Three strictly correlated electrons in a three-dimensional harmonic dot

In continuous three-dimensional space, three electrons have the angle-averaged density ρ of oscillator orbitals of unit length. By radial nodes and angular momentum, the occupations are 1 in (0, 0) and 2 in (0, 1). Pairs at distance d repel with w = 1/d. V is the least mean repulsion of any plan, a joint distribution of the 3 positions with density ρ.

Bounds on V and on integrals are rounded outwards (lower ones down, upper ones up), and percentages come from the printed numbers. The tangent's constant term is rounded down.

For a closed-form bound, project each position stereographically to a unit vector X in four dimensions, with r = 1.6 on the equator. Then 1/d = cc′/|X − X′| for c² = 3.2/(2.56 + r²). By its tangent in |X − X′|² near 1.7², 1/|X − X′| is at least 0.6787 + 0.2035 X·X′. The pair sums are squares of Σc and ΣcX less self-terms, and a mean square is at least the squared mean. With ∫ρc ≥ 2.555, ∫ρc² ≤ 2.223 and |∫ρcX| ≥ 0.59, this gives V ≥ ½[0.6787(2.555² − 2.223) + 0.2035(0.59² − 2.223)] ≥ 1.27.

Upper bounds. The mean number N(r) within r is 1, 2 at r = 1.13, 1.58. Cut ρ into 1200 thin shells of equal weight, deal them into 400 equally likely configurations, optimize each one's angles and rotate it at random. Placing electrons at N(r) = t, 1 + t, 2 + t for 0 < t < 1 gives V ≤ 1.30096, the zigzag t, 2 − t, 2 + t gives 1.28123, and annealing the deal gives 1.27327 (1 s).

Lower bounds. Suppose w ≥ g = u(r) + u(r′) + Σ_{l≤L} K_l(r, r′) P_l(cos θ) at all radii and mutual angles θ, where each kernel K_l is positive semidefinite. Summed over all pairs and self-pairs, its term is a sum of squared multipole moments, which average at least those of ρ (zero for l > 0). So V ≥ 2∫ρu + ½∬ρρK₀ − ½Σ∫ρK_l(r, r). A semidefinite program finds g in 18 radial splines, and interval arithmetic checks it everywhere, lowering it slightly where needed. Gaps to the best plan are relative to its repulsion:
L | unknowns | V ≥ | gap | time | g at r = r′ = 1.4
0 | 171 | 1.12398 | 12% | 4 s | 0.357
1 | 342 | 1.27288 | 0.031% | 7 s | 0.483 + 0.142 cos θ
2 | 513 | 1.27289 | 0.030% | 8 s | 0.483 + 0.141 cos θ
3 | 684 | no gain | 0.030% | 6 s | 0.483 + 0.141 cos θ
Terms of g under 0.0005 in size are left out.

So 1.27289 ≤ V ≤ 1.27327. What follows is uncertified.

The bound's derivative approximates the Kantorovich potential v = δV/δρ; a trap −v would balance the repulsion. The last three columns are averages over the best plan, for an electron at r and for the count within r:
r | N(r) | ρ | v − v(2.2) | r² × outward force | distance to nearest neighbour | count's variance
0.64 | 0.20 | 0.18 | 0.497 | 0.13 | 2.1 | 0.16
0.93 | 0.60 | 0.16 | 0.401 | 0.30 | 1.9 | 0.24
1.1 | 0.93 | 0.14 | 0.341 | 0.42 | 2.1 | 0.36
1.2 | 1.15 | 0.12 | 0.307 | 0.50 | 2.1 | 0.24
1.4 | 1.61 | 0.091 | 0.238 | 0.66 | 2.2 | 0.39
1.5 | 1.83 | 0.076 | 0.204 | 0.74 | 2.2 | 0.59
1.6 | 2.03 | 0.061 | 0.172 | 0.82 | 2.1 | 0.63
1.8 | 2.39 | 0.037 | 0.110 | 0.97 | 2.2 | 0.48
2.2 | 2.81 | 0.011 | 0 | 1.21 | 2.6 | 0.16

How closely the rounded series for g follow w at r = r′ = 1.4 (rounded and not yet lowered, they can slightly exceed it):
θ | w | L = 1 | L = 2 | L = 3
15° | 2.736 | 0.620 | 0.619 | 0.619
30° | 1.380 | 0.606 | 0.605 | 0.605
45° | 0.933 | 0.583 | 0.583 | 0.583
60° | 0.714 | 0.554 | 0.554 | 0.554
75° | 0.587 | 0.520 | 0.519 | 0.519
90° | 0.505 | 0.483 | 0.483 | 0.483
105° | 0.450 | 0.446 | 0.447 | 0.447
120° | 0.412 | 0.412 | 0.413 | 0.413
150° | 0.370 | 0.360 | 0.361 | 0.361
180° | 0.357 | 0.341 | 0.342 | 0.342

Each program's dual is a relaxed pair distribution. In any plan 3 + 2⟨Σ_{i<j} P_l(cos θ)⟩ is a mean square, but these distributions need to keep it nonnegative only for l ≤ L:
l | L = 1 | L = 2 | L = 3 | plan
1 | 0.05 | 0.05 | 0.05 | 0.03
2 | 2.3 | 2.3 | 2.3 | 2.3
3 | 5 | 5 | 5 | 5
4 | 1.4 | 1.5 | 1.5 | 1.6
5 | 2.6 | 2.6 | 2.6 | 2.5
6 | 5 | 4 | 4 | 4

Some of the plan's configurations, as radii and angles from the outermost, with their repulsion before rounding:
2.0 at 0°, 1.8 at 123°, 0.51 at 114°: repulsion 1.22
1.7 at 0°, 1.7 at 118°, 0.73 at 121°: repulsion 1.28
2.3 at 0°, 1.1 at 112°, 0.87 at 109°: repulsion 1.25
2.7 at 0°, 0.99 at 107°, 0.91 at 105°: repulsion 1.19
1.5 at 0°, 1.3 at 117°, 1.1 at 119°: repulsion 1.33